A Delsarte–Yudin test of the harmonic frame {0, 1, 2, 4} modulo 6 as a ground state of exp(−4r²) on ℂP³

N = 6 pure states of a system with 4 levels act as classical particles. Unit vectors x and y have the distance r = √(1 − |⟨x,y⟩|²). The energy E sums exp(−4r²) over all 15 pairs, and E₀ is its minimum. The candidate is the states with amplitudes ω^(ja)/√4, where ω = exp(2πi/6), a runs over 0, 1, 2, 4, and j = 0, …, 5.

Bounds are rounded outwards (lower ones down, upper ones up). Unlike other decimals, differences from a bound (also as percentages) use its printed value.

Among the a, the differences 1, 2, …, 3 modulo 6 occur 2, 3, 2 times. So |Σ ω^(ja)|² = 1, 1, 4 for j = 1, …, 3, and dividing by 16 gives the squared overlaps.

With t = |⟨x,y⟩|², a pair has f(t) = exp(4t − 4). The zonal polynomials of ℂP³ are P₁ = (4t − 1)/3, P₂ = (15t² − 10t + 1)/6, P₃ = (56t³ − 63t² + 18t − 1)/10, … Decimals are calculated from unrounded values, and then rounded.
t | partners n | f | P₁ | P₂ | P₃
1/16 | 4 | 0.023518 | −1/4 | 37/512 | −11/1024
1/4 | 1 | 0.049787 | 0 | −3/32 | 7/160
So E/N = ½ Σ n f = 0.07193. The candidate's structure factors S_k = 1 + Σ n P_k are S₁ = 0, S₂ = 153/128, S₃ = 1281/1280, so it's a 1-design. Any configuration's S_k are sums of squares, and for h = Σ c_k P_k,
2E/N = 6c₀ − h(1) + Σ n (f − h) + Σ_(k≥1) c_k S_k.
A bound needs h ≤ f and c₁, c₂, … ≥ 0.

Interpolating f at its own 1/16, 1/16, 1/4, 1/4 gives Newton coefficients 0.023518, 0.094071, 0.2455, 0.37015, and h = 0.066512 + 0.22962 P₁ + 0.20925 P₂ + 0.066099 P₃. It proves E₀/N ≥ −0.0863, and misses the candidate by (c₂S₂ + c₃S₃)/2 ≈ 0.158.

With S₁ = 0 the 5 partners have the mean t = 1/10, so Jensen's inequality suggests a tangent there. At t = 1/10, f = 0.027324 and f′ = 0.10929, so the tangent is h = 0.043718 + 0.081971 P₁. The slack f − h = (t − 1/10)² f⁽²⁾(ξ)/2 is nonnegative, like every derivative of f. Hence E₀/N ≥ (6c₀ − h(1))/2 ≈ (6 × 0.043718 − 0.12569)/2, and
0.06830 ≤ E₀/N ≤ 0.07193.

These bounds differ by 0.00363, which is 5.0% of the upper bound. Of the slack, 16.2% comes from t = 1/16 and 83.8% from t = 1/4. The candidate is not a ground state: numerical descent reaches a verified E/N ≤ 0.06916, which is below the candidate's E/N by 0.00277, or 76% of the gap. So 0.06830 ≤ E₀/N ≤ 0.06916.